First stop band of a dielectric stack of three layers

An infinite stack of period 1 has thicknesses d = 0.1, 0.6 and 0.3 and permittivities ε = 2.25, 4 and 16. Let ν be the period over the vacuum wavelength, and λ = (2πν)². At normal incidence −(p u′)′ = λ w u, with p = 1 and w = ε. Bound the edges ν₁ and ν₂ of the first gap.

Bounds are rounded outwards (lower ones down, upper ones up). Percentages come from the printed numbers, and those after “at least” are rounded down.

The edges are the two lowest antiperiodic eigenvalues λⱼ = 1/xⱼ, and by Hadamard's theorem the period's transfer matrix has (2 + tr T)/4 = Π(1 − λxⱼ). A layer with r = d/p, m = wd and φ² = λrm multiplies (u, pu′) by [[cos φ, r sin φ/φ], [−λm sin φ/φ, cos φ]]. The running product T is a power series with exact rational coefficients, shown here cut short and rounded:

through layer | r | m | T₁₁ | T₁₂ | T₂₁ | T₂₂
1 | 0.1 | 0.225 | 1 − 0.01125λ + 2.1094×10⁻⁵λ² | 0.1 − 0.000375λ | −0.225λ + 0.00084375λ² | 1 − 0.01125λ + 2.1094×10⁻⁵λ²
2 | 0.6 | 2.4 | 1 − 0.86625λ + 0.12743λ² | 0.7 − 0.223125λ | −2.625λ + 0.76584λ² | 1 − 0.97125λ + 0.15302λ²
3 | 0.3 | 4.8 | 1 − 2.3738λ + 1.2563λ² | 1 − 1.0905λ | −7.425λ + 7.9658λ² | 1 − 5.0513λ + 2.8161λ²

The full, unrounded product has
(2 + tr T)/4 ≈ 1 − 1.85625 λ + 1.01810 λ² − 0.222676 λ³ + 0.0260372 λ⁴ − 0.00189137 λ⁵ + …

The xⱼ are the Green's operator's eigenvalues, all positive, and Newton's identities give its traces sₙ = Σ xⱼⁿ:
s₁ = Σr Σm/4 = 1×7.425/4 = 1.85625
s₂ ≈ 1.85625 s₁ − 1.01810 × 2 ≈ 1.40946
s₃ ≈ 1.85625 s₂ − 1.01810 s₁ + 0.222676 × 3 ≈ 1.39449
s₄ ≈ 1.85625 s₃ − 1.01810 s₂ + 0.222676 s₁ − 0.0260372 × 4 ≈ 1.46274
s₅ ≈ 1.85625 s₄ − 1.01810 s₃ + 0.222676 s₂ − 0.0260372 s₁ + 0.00189137 × 5 ≈ 1.57046

Since x₁ ≤ s₁, ν₁ ≥ 0.116 (Lyapunov, Krein). The ratio sₙ/sₙ₋₁ bounds x₁ from below, being a weighted mean of the xⱼ. Likewise the roots of (s₃ − xs₂)(s₅ − xs₄) = (s₄ − xs₃)² are Ritz values, and bound x₁ and x₂ from below. From these s₂ to s₅, x² − 1.4839x + 0.43036 ≈ 0, so x₁ ≥ 1.0885 and x₂ ≥ 0.395. Each leaves less of s₅ for the other: x₁⁵ + x₂⁵ ≤ s₅, with x₂ ≤ x₁, gives x₁ ≤ 1.0932 and x₂ ≤ 0.532. The exact traces confirm all four. Without rounding, in terms of ν = 1/(2π√x), and ending at other traces, against a true gap of about 0.084611 (uncertified, from the roots of 2 + tr T):

last trace | ν₁ | ν₂ | share of the gap proved
1 | ≥ 0.116 | ≥ 0.165 | none
2 | [0.146, 0.183] | ≥ 0.173 | none
3 | [0.1505, 0.1601] | ≥ 0.183 | 27.1%
4 | [0.1517, 0.1545] | [0.196, 0.372] | 49.0%
5 | [0.15222, 0.15255] | [0.218, 0.254] | 77.4%
6 | [0.152305, 0.152331] | [0.2322, 0.2395] | 94.4%
7 | [0.1523127, 0.1523146] | [0.2360, 0.2374] | 98.9%
8 | [0.1523132, 0.1523135] | [0.23676, 0.23701] | 99.8%
9 | [0.1523133, 0.1523134] | [0.236894, 0.236939] | 99.96%

Nine traces take 19 ms and forbid 0.1523134 < ν < 0.236894, a band 43% as wide as its central frequency. By their upper bounds, the two edges supply at least 58% and 24% of s₁, and 93% and 6.5% of s₃. The travel time is Σ√(rm) ≈ 0.150 + 1.20 + 1.20, so Bragg's condition gives ν ≈ 0.196, inside the gap.